Consistent marginals for the spin-½ Heisenberg sawtooth chain with a field along z

Each cell n ∈ ℤ has spins aₙ and bₙ of length ½ (ħ = 1), and

H = Σₙ [aₙ·bₙ + bₙ·aₙ₊₁ + 0.25 aₙ·aₙ₊₁ − 0.5 (aᶻₙ + bᶻₙ)].

Bound the ground-state energy per cell, e, by requiring a cluster's density matrix to look translation invariant.

Gaps and percentages come from the printed, rounded numbers, unless stated otherwise.

On the consecutive sites b₁, a₂, b₂, a₃, b₃ (written b₁…b₃), sharing each term equally among its copies gives

K = (1/2) (a₂·b₂ + a₃·b₃ + b₁·a₂ + b₂·a₃) + (1/4) a₂·a₃ − (1/4) (aᶻ₂ + aᶻ₃) − (1/6) (bᶻ₁ + bᶻ₂ + bᶻ₃),

whose translates add up to H. The lowest sectors of K begin at −0.882 for total Sᶻ = −½ (10 states), −1.00342 for ½ (10) and −0.634 for 3/2 (5). So e ≥ −1.0035 (bounds are verified and rounded outwards). Averaged over translations, the true state has the same reduced density matrix (marginal) on b₁a₂b₂ and b₂a₃b₃, and minimizing ⟨K⟩ under that condition raises the bound to −0.9230. To see what matters, each row below requires one more operator to have the same mean on all its copies in the cluster. Each was picked for its gain and simplicity, from up to 13 tried at that step.

operator | copies' means in the previous optimal density matrix | e ≥ | part of the full gain so far | lost if only this row is dropped (from unrounded values)
aₙ·bₙ | −0.34, −0.61 | −0.9644 | 49% | 34%
bᶻₙ | 0.17, 0.11, 0.26 | −0.9506 | 66% | 40%
bₙ·aₙ₊₁ | −0.49, −0.33 | −0.9230 | 100% | 34%

The multipliers of these conditions add terms that cancel between translates. Rounded, they give the certificate

K′ = 0.75 a₂·b₂ + 0.25 a₃·b₃ + 0.25 b₁·a₂ + 0.75 b₂·a₃ + 0.25 a₂·a₃ − 0.25 aᶻ₂ − 0.25 aᶻ₃ − 0.5 bᶻ₂.

The lowest sectors of K′ begin at −0.920 for total Sᶻ = −½, −0.925001 for ½ and −0.730 for 3/2. So e ≥ −0.92501. The last row's −0.9230 uses the multipliers before rounding, in a separate certificate.

On a₁…b₃, equal shares give −1.0006, and equal marginals on a₁…b₂ and a₂…b₃ give −0.9036.

operator | copies' means in the previous optimal density matrix | e ≥ | part of the full gain so far | lost if only this row is dropped (from unrounded values)
aᶻₙ | 0.46, 0.11, −0.12 | −0.9307 | 72% | 10%
bˣₙaᶻₙ₊₁bˣₙ₊₁ + bʸₙaᶻₙ₊₁bʸₙ₊₁ | 0.019, 0.084 | −0.9167 | 86% | under 0.1%
aˣₙbˣₙ + aʸₙbʸₙ | −0.280, −0.244, −0.313 | −0.9121 | 91% | under 0.1%
bᶻₙ | 0.08, 0.05, 0.21 | −0.9060 | 98% | 8%
aₙ·bₙ | −0.429, −0.416, −0.439 | −0.9038 | 99.8% | 2%

Rounded, the multipliers of these conditions give

K″ = 0.25 a₁·b₁ + 0.55 a₂·b₂ + 0.2 a₃·b₃ + 0.5 b₁·a₂ + 0.5 b₂·a₃ + 0.125 a₁·a₂ + 0.125 a₂·a₃ − 0.05 aᶻ₁ − 0.25 aᶻ₂ − 0.2 aᶻ₃ − 0.2 bᶻ₁ − 0.25 bᶻ₂ − 0.05 bᶻ₃ − 0.05 (bˣ₁aᶻ₂bˣ₂ + bʸ₁aᶻ₂bʸ₂) + 0.05 (bˣ₂aᶻ₃bˣ₃ + bʸ₂aᶻ₃bʸ₃) − 0.05 (aˣ₁bˣ₁ + aʸ₁bʸ₁) + 0.05 (aˣ₂bˣ₂ + aʸ₂bʸ₂).

The lowest sectors of K″ begin at −0.772 for total Sᶻ = −1, −0.9095 for 0 and −0.899 for 1. So e ≥ −0.9095. The last row's −0.9038 uses the multipliers before rounding, and the full −0.9036 uses all the conditions, in separate certificates.

Matrix-product states of bond dimension χ give e ≤ −0.847 (χ = 2), −0.870 (χ = 4) and −0.873 (χ = 8 to 32). The best product state found has −0.500, so the correlation energy is about 0.373. The table's three lower bounds impose no condition, equal means for the terms of H, and equal marginals. The gap from the third to −0.873 is given relative to the correlation energy.

best cluster tried of each length | states | no condition | terms of H | marginals | gap | time
a₁b₁a₂ | 8 | −1.031 | −1.031 | −1.031 | 42% | 0.03 s
a₁…b₂ | 16 | −1.042 | −0.945 | −0.945 | 19% | 0.04 s
b₁…b₃ | 32 | −1.0035 | −0.923 | −0.9230 | 13% | 0.05 s
a₁…b₃ | 64 | −1.0006 | −0.9038 | −0.9036 | 8.2% | 0.08 s
b₁…b₄ | 128 | −0.964 | −0.902 | −0.902 | 7.8% | 0.1 s
a₁…b₄ | 256 | −0.974 | −0.892 | −0.891 | 4.8% | 0.4 s
a₁…a₅ | 512 | −0.926 | −0.891 | −0.891 | 4.8% | 2 s

Hence −0.891 ≤ e ≤ −0.873. The lower bound comes from the marginals on a₁…a₅, by a separate certificate that is not printed. On a₁…a₅, operators outside H add nothing to the digits of −0.891.

uncertified mean | optimum on 5 spins | on 9 | trial state
aₙ·bₙ | −0.446 | −0.439 | −0.425
bₙ·aₙ₊₁ | −0.446 | −0.439 | −0.425
aₙ·aₙ₊₁ | 0.187 | 0.173 | 0.161
aᶻₙ | 0.054 | 0.056 | 0.064
bᶻₙ | 0.101 | 0.056 | 0.063

The optimum has entropy 0.43 bits on b₁…b₃ but 1.31 on b₁a₂b₂, a drop that no translation-invariant state can have. On a₁…a₅ the drop is 1.3 bits.

With coefficient g on O = aᶻₙ + bᶻₙ, equal marginals within a₁…b₄ and freshly optimized trial states with χ ≤ 16 give:

g | e ≥ | e ≤ | product state | gap | ⟨O⟩ at the optimum | in the trial state
−0.25 | −0.869 | −0.849 | −0.453 | 5.1% | 0.050 | 0.063
−0.5 | −0.891 | −0.873 | −0.500 | 4.8% | 0.120 | 0.127
−0.75 | −0.932 | −0.913 | −0.578 | 5.7% | 0.203 | 0.194
−1 | −0.991 | −0.970 | −0.688 | 7.4% | 0.250 | 0.266
−1.5 | −1.156 | −1.144 | −1.000 | 8.3% | 0.437 | 0.437